Covering a molecule with small reduced density matrices: the valence electrons of arsine with the three bonds at As each 40° out of plane

Arsine (AsH₃, SMILES [AsH3]), with the three bonds at As each 40° out of plane. Bond lengths in Å: As–H2, As–H3, As–H4 1.50. We keep 8 electrons in 7 localized RHF/def2-SVP orbitals, and freeze the other 28. Filled in the mean field: 1 = σ(As–H2), 2 = σ(As–H3), 3 = σ(As–H4), 4 = sp(As). Empty: 5 = σ*(As–H3), 6 = σ*(As–H2), 7 = σ*(As–H4).

H = Σ h_pq E_pq + ½ Σ (pq|rs)(E_pq E_rs − δ_qr E_ps), where E_pq = a_p†a_q + b_p†b_q, and a and b annihilate up and down electrons. Our bounds are for this finite model, defined by these rounded integrals, with h_pq = h_qp, (pq|rs) = (qp|rs) = (rs|pq) and all others zero. Repulsion integrals under 12 were replaced by their mean field. All energies are in millihartree.
h11 = −2981, h22 = −2980, h33 = −2981, h44 = −2795, h55 = −2336, h66 = −2336, h77 = −2336, h12 = −121, h13 = −121, h14 = −126, h15 = −61, h16 = −155, h17 = −61, h23 = −121, h24 = −126, h25 = −155, h26 = −61, h27 = −61, h34 = −126, h35 = −61, h36 = −61, h37 = −155, h45 = −104, h46 = −104, h47 = −104, h56 = 6, h57 = 6, h67 = 6
(11|11) = 572, (11|22) = 310, (11|33) = 310, (11|44) = 307, (11|55) = 307, (11|66) = 486, (11|77) = 307, (22|22) = 571, (22|33) = 310, (22|44) = 307, (22|55) = 486, (22|66) = 307, (22|77) = 307, (33|33) = 572, (33|44) = 307, (33|55) = 307, (33|66) = 307, (33|77) = 486, (44|44) = 484, (44|55) = 336, (44|66) = 336, (44|77) = 336, (55|55) = 462, (55|66) = 308, (55|77) = 308, (66|66) = 462, (66|77) = 308, (77|77) = 462
(14|14) = 17, (15|15) = 12, (16|16) = 121, (17|17) = 12, (24|24) = 17, (25|25) = 121, (26|26) = 12, (27|27) = 12, (34|34) = 17, (35|35) = 12, (36|36) = 12, (37|37) = 121, (45|45) = 41, (46|46) = 41, (47|47) = 41, (56|56) = 13, (57|57) = 13, (67|67) = 13
(11|12) = 17, (11|13) = 17, (11|14) = 23, (11|15) = 18, (11|16) = −86, (11|17) = 18, (11|25) = 35, (11|26) = 22, (11|36) = 22, (11|37) = 35, (11|46) = 58, (11|56) = 17, (11|67) = 17, (22|12) = 17, (22|15) = 22, (22|16) = 35, (22|23) = 17, (22|24) = 24, (22|25) = −86, (22|26) = 18, (22|27) = 18, (22|35) = 22, (22|37) = 35, (22|45) = 58, (22|56) = 17, (22|57) = 17, (33|13) = 17, (33|16) = 35, (33|17) = 22, (33|23) = 17, (33|25) = 35, (33|27) = 22, (33|34) = 23, (33|35) = 18, (33|36) = 18, (33|37) = −86, (33|47) = 58, (33|57) = 17, (33|67) = 17, (44|16) = 62, (44|25) = 62, (44|37) = 62, (55|15) = 14, (55|16) = 39, (55|25) = −70, (55|35) = 14, (55|37) = 39, (55|45) = 34, (66|16) = −70, (66|25) = 39, (66|26) = 14, (66|36) = 14, (66|37) = 39, (66|46) = 34, (77|16) = 39, (77|17) = 14, (77|25) = 39, (77|27) = 14, (77|37) = −70, (77|47) = 34
(14|16) = 12, (14|46) = 22, (16|25) = 14, (16|37) = 14, (24|25) = 12, (24|45) = 22, (25|37) = 14, (34|37) = 12, (34|47) = 22

We want to raise a lower bound on the energy E of the lowest singlet by treating small clusters of orbitals exactly. Which clusters should they be, and how much does it matter that they agree where they overlap? The variational 2-RDM (two-electron reduced density matrix) lower bound, or bootstrap, is a semidefinite program. Its unknowns are the one- and two-body moments (expectation values), and it minimizes ⟨H⟩ under conditions that the true state meets. The moments that it finds, the minimizer, need not be those of any state. They can be taken real, and averaged over spin rotations. We start with the sum rules ⟨N⟩ = 8, ⟨E_pq N⟩ = 8⟨E_pq⟩ and ⟨S²⟩ = 0, and with ⟨O†O⟩ ≥ 0 for every O that removes two electrons (the P condition), adds two (Q) or moves one (G). At each step we try several further conditions, and keep the cheapest that gains at least nine tenths as much as the best.

For orbital 1, say, α1 = a1†a1, β1 = b1†b1, α1′ = 1 − α1, n1 = E11, m1 = 2 − n1, and d1 projects on double occupation. A configuration lists the number of electrons in each orbital. The upper bound comes from a trial state, here the lowest singlet eigenvector, at −14017.314. Its main configurations, with their weights rounded down, are 2222000 96.0%, 2022200 1.0%, 0222020 1.0%, 2202002 1.0%, 2220020 0.08%, 2220002 0.08%. Numbers are computed in floating point unless they are called proved. Proved bounds are rounded outwards. Unproved energies and gains can be off by 1 in their last digit, as we round them so that they add up. Working uses the printed numbers, an expectation value given without working uses the unrounded moments, and a 0 may be a small number rounded.

Step 1. P, Q and G give −14020.175, which leaves a gap of 2.861. We show a few of the moments, rounded, in units of 10⁻⁴. We mostly pick ones that differ a lot from the trial state's, or that a test below depends on.
moment | meaning | trial state | minimizer
m1m4 | holes in σ(As–H2) times holes in sp(As) | 5 | 60
m1n6 | holes in σ(As–H2) times electrons in σ*(As–H2) | 469 | 518
m3n7 | holes in σ(As–H4) times electrons in σ*(As–H4) | 469 | 518
n5n6 | electrons in σ*(As–H3) times electrons in σ*(As–H2) | 11 | 90
n5n7 | electrons in σ*(As–H3) times electrons in σ*(As–H4) | 11 | 90
E43² | a pair from σ(As–H4) to sp(As) | 72 | 102
E64² | a pair from sp(As) to σ*(As–H2) | −587 | −734
Against the trial state, the minimizer changes the terms of H that move no electrons by +5.56. Among the others, it saves most on moving a pair from sp(As) to σ*(As–H2) (−0.60), then a pair from sp(As) to σ*(As–H4) (−0.60), then a pair from sp(As) to σ*(As–H3) (−0.60).
With K = n5 + n6 + n7 electrons excited, ⟨K(K − 1)⟩/⟨K⟩ would be 1 for double excitations alone. It is 1.05 in the trial state and 1.57 in the minimizer, whose excitations come in larger bunches.

Erdahl's T1 condition is ⟨O†O + OO†⟩ ≥ 0 for any sum O of products of three annihilators. The three-body terms cancel. T2 is like T1, but for products of a creator followed by two annihilators. The negative eigenvalues of the whole T1 matrix, over spin orbitals, add up to −1065 in those units, with most weight on products of the orbitals 125 (5%), 235 (5%), 136 (5%) and 137 (5%). Those of T2 add up to −5063, led by 6†25 (3%), 7†25 (3%), 5†16 (3%) and 5†37 (3%).

To find the numbered tests, we scan thousands of simple inequalities at the minimizer, and pick a few that it breaks, favouring short ones with a large estimated gain.

(1) This tests the amplitude for moving a pair from σ(As–H4) to sp(As) with the T1 operators u = a3b3a7, v = a4b4a7 and w = a3b3a5, writing (u,v) for ⟨u†v + vu†⟩.
(u,u) = ⟨α3β3α7 + α3′β3′α7′⟩ = ⟨α7 + α3′β3′ − α3′α7 − β3′α7⟩ = 149 + 124 − 130 − 129 = 14
(v,v) = ⟨α4β4α7 + α4′β4′α7′⟩ = ⟨α7 + α4′β4′ − α4′α7 − β4′α7⟩ = 149 + 41 − 30 − 30 = 130
(w,w) = ⟨α3β3α5 + α3′β3′α5′⟩ = ⟨α5 + α3′β3′ − α3′α5 − β3′α5⟩ = 149 + 124 − 16 − 16 = 241
(u,v) = ⟨a4†b4†b3a3⟩ = 51
(u,w) = ⟨a7†a5 − a7†a5α3′ − a7†a5β3′⟩ = −22 − (−4) − (−2) = −16
(v,w) = 0
For O = 11u − 4v + w, (O,O) = 121(14) + 16(130) + 241 − 88(51) + 22(−16) − 8(0) = −825, which is impossible. The trial state gives 671.

(2) This tests the amplitude for moving a pair from σ(As–H2) to sp(As) with the T2 operators u = b4†a1a6, v = b6†a1a6 and w = b1†a4a6.
(u,u) = ⟨α1β4′α6 + α1′β4α6′⟩ = ⟨α1′ − α1′β4′ − α1′α6 + β4′α6⟩ = 133 − 16 − 130 + 30 = 17
(v,v) = ⟨α1α6β6′ + α1′α6′β6⟩ = ⟨α6 − α1′α6 + α1′β6 − α6β6⟩ = 149 − 130 + 129 − 143 = 5
(w,w) = ⟨β1′α4α6 + β1α4′α6′⟩ = ⟨α4′ − β1′α4′ + β1′α6 − α4′α6⟩ = 47 − 16 + 129 − 30 = 130
(u,v) = ⟨b6†b4α1′ − b6†b4α6⟩ = 6 − (−3) = 9
(u,w) = ⟨−a4†b4†b1a1⟩ = −51
(v,w) = ⟨−a4†b6†b1a1⟩ = −3
For O = 3u − 2v + w, (O,O) = 9(17) + 4(5) + 130 − 12(9) + 6(−51) − 4(−3) = −99, which is impossible. The trial state gives 31.

We can ask that a few orbitals have a positive reduced density matrix, with only the electron numbers and spins that the other orbitals can complete. Its higher moments are new unknowns, shared with any other condition on those orbitals.
A condition's cost is its number of Lagrange multipliers: one for an equation or inequality, and r(r + 1)/2 for each spin block with r rows, which makes 3724 for P, Q and G. Its least eigenvalue is that of its matrix at the current minimizer, in the moments' units, with a row for each distinct product of operators. Its gain is the rise in the bound when we add it and solve again. A density matrix has a row for each allowed state. Higher moments are chosen to make the least eigenvalue as large as possible, even where kept conditions share them.
We rank the small sets of orbitals by an estimate of their gain, and try the leading ones and a few others. Once we have kept two sets of four orbitals, we rank only sets of three, and try a set of four only if a test points to it or it was a runner-up in the last step.
condition | cost | least eigenvalue | gain
density matrix of {1,4,6} | 105 | −1.3 | 0.313
density matrix of {2,3,6} | 105 | −0.19 | 0.001
density matrix of {2,4,5} | 105 | −1.3 | 0.313
density matrix of {3,4,7} | 105 | −1.3 | 0.313
density matrix of {1,2,4,6} | 902 | −0.42 | 0.464
density matrix of {1,4,5,6} | 902 | −0.52 | 0.534
density matrix of {3,4,5,7} | 902 | −0.52 | 0.534
We keep the density matrix of {1,4,5,6}, and the gap falls to 2.327.

T2′ extends T2 by letting each of its two squares add its own single annihilators, on any of the same orbitals, to O. Braces limit O to some orbitals. Doublet or quartet limits O to that spin. An independent density matrix keeps its higher moments to itself, which matters only if it has two or more orbitals in common with another. Three-positivity is ⟨O†O⟩ ≥ 0 for every O with terms of degree one and three, with the three-body moments as new unknowns.
How much of that density matrix was needed? Each of these follows from it, and is tried in its place.
condition | cost | least eigenvalue | gain | part of its gain
T1 on {1,4,5,6} | 220 | −15 | 0.294 | 55%
quartet T2 on {1,4,5,6} | 300 | −16 | 0.219 | 41%
density matrices of {1,4,5}, {1,4,6}, {1,5,6} and {4,5,6} | 420 | −1.3 | 0.375 | 70%
independent density matrices of {1,4,5}, {1,4,6}, {1,5,6} and {4,5,6} | 420 | – | 0.364 | 68%
T2′ on {1,4,5,6} | 2928 | −22 | 0.394 | 74%
T1 on {1,4,5,6} plus T2′ on {1,4,5,6} | 3148 | – | 0.402 | 75%
three-positivity on {1,4,5,6} | 5732 | −16 | 0.467 | 87%

Step 2.
moment | meaning | trial state | minimizer
m2m4 | holes in σ(As–H3) times holes in sp(As) | 5 | 55
m2n5 | holes in σ(As–H3) times electrons in σ*(As–H3) | 469 | 512
n5n7 | electrons in σ*(As–H3) times electrons in σ*(As–H4) | 11 | 86
n6n7 | electrons in σ*(As–H2) times electrons in σ*(As–H4) | 11 | 99
E73² | a pair from σ(As–H4) to σ*(As–H4) | −2103 | −2149
⟨K(K − 1)⟩/⟨K⟩ is 1.47, against 1.05 in the trial state.

(3) This tests the amplitude for moving a pair from σ(As–H3) to sp(As) with the T1 operators u = a2b2a5, v = a4b4a5 and w = a3b3a5.
(u,u) = ⟨α2β2α5 + α2′β2′α5′⟩ = ⟨α5 + α2′β2′ − α2′α5 − β2′α5⟩ = 144 + 123 − 129 − 127 = 11
(v,v) = ⟨α4β4α5 + α4′β4′α5′⟩ = ⟨α5 + α4′β4′ − α4′α5 − β4′α5⟩ = 144 + 38 − 24 − 24 = 134
(w,w) = ⟨α3β3α5 + α3′β3′α5′⟩ = ⟨α5 + α3′β3′ − α3′α5 − β3′α5⟩ = 144 + 125 − 12 − 12 = 245
(u,v) = ⟨a4†b4†b2a2⟩ = 48
(u,w) = ⟨a3†b3†b2a2⟩ = 37
(v,w) = ⟨a4†b4†b3a3⟩ = 49
For O = 13u − 4v − w, (O,O) = 169(11) + 16(134) + 245 − 104(48) − 26(37) + 8(49) = −1314, which is impossible. The trial state gives 573.

(4) This tests the amplitude for moving a pair from σ(As–H3) to sp(As) with the T2 operators u = b4†a2a5, v = b5†a2a5 and w = b2†a4a5.
(u,u) = ⟨α2β4′α5 + α2′β4α5′⟩ = ⟨α2′ − α2′β4′ − α2′α5 + β4′α5⟩ = 132 − 15 − 129 + 24 = 12
(v,v) = ⟨α2α5β5′ + α2′α5′β5⟩ = ⟨α5 − α2′α5 + α2′β5 − α5β5⟩ = 144 − 129 + 127 − 140 = 2
(w,w) = ⟨β2′α4α5 + β2α4′α5′⟩ = ⟨α4′ − β2′α4′ + β2′α5 − α4′α5⟩ = 44 − 15 + 127 − 24 = 132
(u,v) = ⟨b5†b4α2′ − b5†b4α5⟩ = 4 − (−1) = 5
(u,w) = ⟨−a4†b4†b2a2⟩ = −48
(v,w) = ⟨−a4†b5†b2a2⟩ = −3
For O = 3u − 2v + w, (O,O) = 9(12) + 4(2) + 132 − 12(5) + 6(−48) − 4(−3) = −88, which is impossible. The trial state gives 31.

condition | cost | least eigenvalue | gain if independent | gain
density matrix of {1,2,6} | 105 | −0.23 | 0.006 | 0.012
density matrix of {2,4,5} | 105 | −1.1 | 0.278 | 0.283
density matrix of {3,4,7} | 105 | −1.1 | – | 0.275
density matrix of {3,5,7} | 105 | −1.0 | – | 0.098
density matrix of {2,3,4,5} | 902 | −0.39 | 0.438 | 0.440
density matrix of {2,4,5,6} | 902 | −0.34 | 0.382 | 0.403
density matrix of {2,4,5,7} | 902 | −0.46 | 0.515 | 0.517
We keep the density matrix of {2,4,5,7}, and the gap falls to 1.810.

Step 3.
moment | meaning | trial state | minimizer
m3n6 | holes in σ(As–H4) times electrons in σ*(As–H2) | 15 | 82
m3n7 | holes in σ(As–H4) times electrons in σ*(As–H4) | 469 | 512
n6n7 | electrons in σ*(As–H2) times electrons in σ*(As–H4) | 11 | 92
E43² | a pair from σ(As–H4) to sp(As) | 72 | 93
E61² | a pair from σ(As–H2) to σ*(As–H2) | −2103 | −2147
⟨K(K − 1)⟩/⟨K⟩ is 1.38, against 1.05 in the trial state.

The negative eigenvalues of T1 add up to −696, led by 136 (11%), 137 (9%), 257 (7%) and 256 (7%). Those of T2 add up to −2841, led by 7†16 (5%), 6†37 (4%), 5†37 (3%) and 7†37 (2%).

(5) This tests the amplitude for moving a pair from σ(As–H4) to sp(As) with the T1 operators u = a3b3a7, v = a4b4a7 and w = a1b1a7.
(u,u) = ⟨α3β3α7 + α3′β3′α7′⟩ = ⟨α7 + α3′β3′ − α3′α7 − β3′α7⟩ = 143 + 124 − 129 − 127 = 11
(v,v) = ⟨α4β4α7 + α4′β4′α7′⟩ = ⟨α7 + α4′β4′ − α4′α7 − β4′α7⟩ = 143 + 34 − 22 − 23 = 132
(w,w) = ⟨α1β1α7 + α1′β1′α7′⟩ = ⟨α7 + α1′β1′ − α1′α7 − β1′α7⟩ = 143 + 123 − 12 − 12 = 242
(u,v) = ⟨a4†b4†b3a3⟩ = 47
(u,w) = ⟨a3†b3†b1a1⟩ = 38
(v,w) = ⟨a4†b4†b1a1⟩ = 43
For O = 11u − 3v − w, (O,O) = 121(11) + 9(132) + 242 − 66(47) − 22(38) + 6(43) = −919, which is impossible. The trial state gives 401.

condition | cost | least eigenvalue | gain if independent | gain
density matrix of {1,6,7} | 105 | −1.3 | 0.124 | 0.129
density matrix of {2,3,4} | 105 | −0.27 | 0.005 | 0.006
density matrix of {3,4,7} | 105 | −1.0 | 0.290 | 0.295
density matrix of {5,6,7} | 105 | −1.1 | 0.108 | 0.143
density matrix of {1,3,4,7} | 902 | −0.33 | 0.443 | 0.449
We keep the density matrix of {1,3,4,7}, and the gap falls to 1.361.

Step 4.
moment | meaning | trial state | minimizer
d7 | σ*(As–H4) doubly occupied | 128 | 137
m2n7 | holes in σ(As–H3) times electrons in σ*(As–H4) | 15 | 56
n6n7 | electrons in σ*(As–H2) times electrons in σ*(As–H4) | 11 | 64
E76 | an electron from σ*(As–H2) to σ*(As–H4) | −27 | −62
E61² | a pair from σ(As–H2) to σ*(As–H2) | −2103 | −2144
Against the trial state, the minimizer changes the terms of H that move no electrons by +3.93. Among the others, it saves most on moving an electron from σ*(As–H2) to σ*(As–H4) (−0.55), then a pair from σ(As–H2) to σ*(As–H2) (−0.50), then a pair from σ(As–H4) to σ*(As–H4) (−0.49).
⟨K(K − 1)⟩/⟨K⟩ is 1.33, against 1.05 in the trial state.

(6) This tests the amplitude for moving an electron from σ*(As–H2) to σ*(As–H4) with the T2 operators u = b6†a6a7, v = b7†a6a7 and w = b5†a6a7.
(u,u) = ⟨α6β6′α7 + α6′β6α7′⟩ = ⟨β6 − α6β6 + α6α7 − β6α7⟩ = 144 − 136 + 15 − 17 = 6
(v,v) = ⟨α6α7β7′ + α6′α7′β7⟩ = ⟨β7 + α6α7 − α6β7 − α7β7⟩ = 144 + 15 − 17 − 137 = 5
(w,w) = ⟨β5′α6α7 + β5α6′α7′⟩ = ⟨β5 − β5α6 − β5α7 + α6α7⟩ = 143 − 14 − 13 + 15 = 131
(u,v) = ⟨b7†b6 − b7†b6α6 − b7†b6α7⟩ = −31 − (−10) − (−11) = −10
(u,w) = ⟨b6†b5 − b6†b5α6 − b6†b5α7⟩ = −22 − (−9) − 9 = −22
(v,w) = ⟨b7†b5 − b7†b5α6 − b7†b5α7⟩ = −21 − 1 − (−11) = −11
For O = 4u + 4v + w, (O,O) = 16(6) + 16(5) + 131 + 32(−10) + 8(−22) + 8(−11) = −277, which is impossible. The trial state gives 135.

condition | cost | least eigenvalue | gain if independent | gain
density matrix of {1,2,7} | 105 | 0.11 | 0.000 | 0.000
density matrix of {1,6,7} | 105 | −0.69 | 0.059 | 0.084
density matrix of {3,6,7} | 105 | −0.84 | 0.084 | 0.115
density matrix of {5,6,7} | 105 | −1.4 | 0.144 | 0.188
The last addition has raised the gain of the density matrix of {5,6,7} from 0.143 to 0.188. We keep the density matrix of {5,6,7}, and the gap falls to 1.173.

Step 5. The unit is now 10⁻⁵.
moment | meaning | trial state | minimizer
m2n5 | holes in σ(As–H3) times electrons in σ*(As–H3) | 4694 | 4982
m3n6 | holes in σ(As–H4) times electrons in σ*(As–H2) | 150 | 614
n6n7 | electrons in σ*(As–H2) times electrons in σ*(As–H4) | 110 | 692
E52² | a pair from σ(As–H3) to σ*(As–H3) | −21043 | −21345
E76m2 | an electron from σ*(As–H2) to σ*(As–H4), times holes in σ(As–H3) | −7 | −307
⟨K(K − 1)⟩/⟨K⟩ is 1.34, against 1.05 in the trial state.

The negative eigenvalues of T1 add up to −3937, led by 256 (10%), 137 (9%), 136 (9%) and 257 (8%). Those of T2 add up to −18378, led by 6†37 (3%), 7†16 (3%), 3†25 (3%) and 2†37 (3%).

(7) This tests the amplitude for moving an electron from σ*(As–H2) to σ*(As–H4) with the T1 operators u = a2a5a6 and v = a2a5a7.
(u,u) = ⟨α2α5α6 + α2′α5′α6′⟩ = ⟨α2′ − α2′α5 − α2′α6 + α5α6⟩ = 1305 − 1256 − 129 + 110 = 30
(v,v) = ⟨α2α5α7 + α2′α5′α7′⟩ = ⟨α2′ − α2′α5 − α2′α7 + α5α7⟩ = 1305 − 1256 − 136 + 107 = 20
(u,v) = ⟨−a7†a6α2′ + a7†a6α5⟩ = −(−78) + (−3) = 75
For O = u − v, (O,O) = 30 + 20 − 2(75) = −100, which is impossible. The trial state gives 38.

condition | cost | least eigenvalue | gain if independent | gain
density matrix of {1,6,7} | 105 | −4.0 | 0.015 | 0.040
density matrix of {2,3,5} | 105 | −4.8 | 0.024 | 0.031
density matrix of {2,3,7} | 105 | −5.0 | 0.017 | 0.025
density matrix of {2,6,7} | 105 | −0.54 | 0.000 | 0.003
density matrix of {3,6,7} | 105 | −3.4 | 0.010 | 0.033
density matrix of {2,5,6,7} | 902 | −2.5 | 0.140 | 0.203
We keep the density matrix of {2,5,6,7}, and the gap falls to 0.970.

These five additions cost 3713. Leaving out each addition in turn would lose 0.473, 0.334, 0.522, 0.000 and 0.203. So the density matrix of {5,6,7} could now be dropped. For comparison, P, Q and G would leave 1.271 with the density matrices of all triples at a cost of 3675, or 0.648 with all of T1 at a cost of 6958, or 0.020 with all of T2′ at a cost of 74781.

For the conditions that we kept, the Lagrange multipliers write H as a constant plus terms with nonnegative expectation values (a sum-of-squares certificate, too long to print). Rounding them and the trial state, checking in exact arithmetic and rounding the result outwards proves −14018.284 ≤ E ≤ −14017.313.
Evaluating the certificate in the trial state shows where the remaining gap is, rounded so as to add up: 0.073 in P, 0.201 in Q, 0.299 in G, 0.097 in the density matrix of {1,4,5,6}, 0.079 in the density matrix of {2,4,5,7}, 0.117 in the density matrix of {1,3,4,7} and 0.104 in the density matrix of {2,5,6,7}. The other condition has under 0.001.